Heat-bath dynamics of the Blume–Emery–Griffiths chain

Each site of an infinite chain has a spin +, 0 or −. A configuration's weight has a factor 3 for each bond ++ or −− and 1/4 for each bond +− or −+. At rate 1 each site is redrawn given all the others. Bound the generator's gap Δ in equilibrium.

All bounds are rounded outwards (lower ones down, upper ones up). The percentage width comes from the printed bounds, as does the factor after “at least”, which is rounded down.

Minus the generator is H = Σhᵢ, with projectors hᵢ = 1 − (conditional average over site i). In each context, with a dot for that site, the odds of +:0:− are
144:16:1 in +·+
12:4:1 in +·0 0·+
3:4:3 in +·− −·+
1:1:1 in 0·0
1:4:12 in 0·− −·0
1:16:144 in −·−

Path coupling gives Δ ≥ κ if a one-site difference between two copies always heals faster, by κ, than it spreads. The difference heals at rate 1, and spreads at the total variation by which it shifts a neighbour's law. When the site beyond is +, 0, −, that is:
difference | either side | worst total
+/0 | 516/2737, 19/51, 69/170 | 69/85
+/− | 957/1610, 11/17, 957/1610 | 22/17
0/− | 69/170, 19/51, 516/2737 | 69/85
So κ = 1 − 22/17 = −5/17, which fails.

H² is H plus anticommutators, and only nearby ones can be negative. They obey {hᵢ,hⱼ} ≥ −c(hᵢ + hⱼ), with c the largest canonical correlation below 1 between the two sites, given the rest. The leading cases, one for each nonzero value:
context | joint weights | c²
+··+ | [[432,48,3], [48,16,4], [3,4,3]] | 0.132
+··0 | [[144,48,12], [16,16,16], [1,4,12]] | 0.280
+··− | [[144,192,144], [16,64,192], [1,16,144]] | 0.256
0··0 | [[12,4,1], [4,4,4], [1,4,12]] | (2601x − 25)(289x − 121) = 0, x = 121/289
So c ≤ 11/17: H² ≥ (1 − 2c)H has coefficient −5/17 and fails.

The transfer matrix on +, 0, − is [[12,4,1], [4,4,4], [1,4,12]]/4. From (4x − 11)(4x² − 17x + 5) = 0 its top eigenvalue is (17 + √209)/8, with eigenvector (1, 0.6821, 1). Unrounded, these give P(++) = 0.309, P(+0) = 0.0704, P(+−) = 0.0258, P(0+) = 0.0704, P(00) = 0.0480, P(0−) = 0.0704, P(−+) = 0.0258, P(−0) = 0.0704, P(−−) = 0.309, which add up to 1 before rounding.

Upper bounds. A test function Σₓe^(ikx)uₓ gives Δ ≤ f/S, its Dirichlet form over its variance, per site. Below, [w] is 1 where the string w occurs and 0 elsewhere. For u = spin at k = 0, f sums probability × rate × |change|² over one direction of each move that contributes: +(0→+)+ 0.0262 × 144/161 × 1; +(0→+)0 0.0179 × 12/17 × 1; +(0→+)− 0.0262 × 3/10 × 1; +(−→+)+ 0.00164 × 144/161 × 4; +(−→+)0 0.00447 × 12/17 × 4; +(−→+)− 0.0197 × 3/10 × 4; +(−→0)+ 0.00164 × 16/161 × 1; +(−→0)0 0.00447 × 4/17 × 1; +(−→0)− 0.0197 × 2/5 × 1; 0(0→+)+ 0.0179 × 12/17 × 1; 0(0→+)0 0.0122 × 1/3 × 1; 0(0→+)− 0.0179 × 1/17 × 1; 0(−→+)+ 0.00447 × 12/17 × 4; 0(−→+)0 0.0122 × 1/3 × 4; 0(−→+)− 0.0537 × 1/17 × 4; 0(−→0)+ 0.00447 × 4/17 × 1; 0(−→0)0 0.0122 × 1/3 × 1; 0(−→0)− 0.0537 × 4/17 × 1; −(0→+)+ 0.0262 × 3/10 × 1; −(0→+)0 0.0179 × 1/17 × 1; −(0→+)− 0.0262 × 1/161 × 1; −(−→+)+ 0.0197 × 3/10 × 4; −(−→+)0 0.0537 × 1/17 × 4; −(−→+)− 0.236 × 1/161 × 4; −(−→0)+ 0.0197 × 2/5 × 1; −(−→0)0 0.0537 × 4/17 × 1; −(−→0)− 0.236 × 16/161 × 1. S is the Fourier sum of the covariances at all distances, and both come from unrounded values. The best few distinct bounds from each length of string, with k the best multiple of π/2 or π/3 for each u:
u | mean | covariance at distance 0, 1, … | k | S | f | Δ ≤
spin | 0 | 0.811, 0.567, 0.397 | 0 | 4.586 | 0.2674 | 0.0584
[+] | 0.406 | 0.241, 0.145, 0.0995 | 0 | 1.191 | 0.1022 | 0.0859
[0] | 0.189 | 0.153, 0.0124, 0.00100 | 0 | 0.1800 | 0.1416 | 0.787
[+] − [0] | 0.217 | 0.547, 0.170, 0.101 | 0 | 1.55 | 0.385 | 0.249
[++] | 0.309 | 0.214, 0.140, 0.0844 | 0 | 1.05 | 0.159 | 0.152
[+0] | 0.0704 | 0.0654, −0.00495, −0.000400 | 0 | 0.0546 | 0.0559 | 1.03
[+++] | 0.236 | 0.180, 0.124, 0.0817 | 0 | 0.9146 | 0.2132 | 0.234
[++0] | 0.0537 | 0.0508, −0.00288, −0.00288 | 0 | 0.0388 | 0.0402 | 1.04
Optimizing u on 2, 3, 4, 5 sites (6, 18, 54, 162 parameters, 0.2 s) gives Δ ≤ 0.0573, 0.0556, 0.0554, 0.0553 at k = 0.

Lower bounds. Let εₘ be the least nonzero level of m consecutive terms with the worst fixed boundary. Terms more than 1 apart commute, so their products are ≥ 0, and ‖h‖ ≤ 1. Squaring the block and adding its translates, as Knabe did, then gives Δ ≥ (mεₘ − 1)/(m − 1), which no length below makes positive. A semidefinite program also finds a γ for which H² − γH splits into positive m-term pieces and positive distant products, so Δ ≥ γ.
m | largest matrix | εₘ ≥ | that boundary | unknowns in the program | γ | seconds
2 | 9 | 6/17 | 0…0 | 27 | fails (≈ −0.046) | 0.02
3 | 27 | 0.2043 | 0…0 | 324 | 0.0299 | 0.1
4 | 81 | 0.1486 | 0…0 | 3159 | 0.0487 | 7
5 | 243 | 0.1210 | 0…0 | – | not run | 0.2

So 0.0487 ≤ Δ ≤ 0.0553, a width of 12% of the upper bound. The level ε₅ exceeds Δ by a factor of at least 2.1.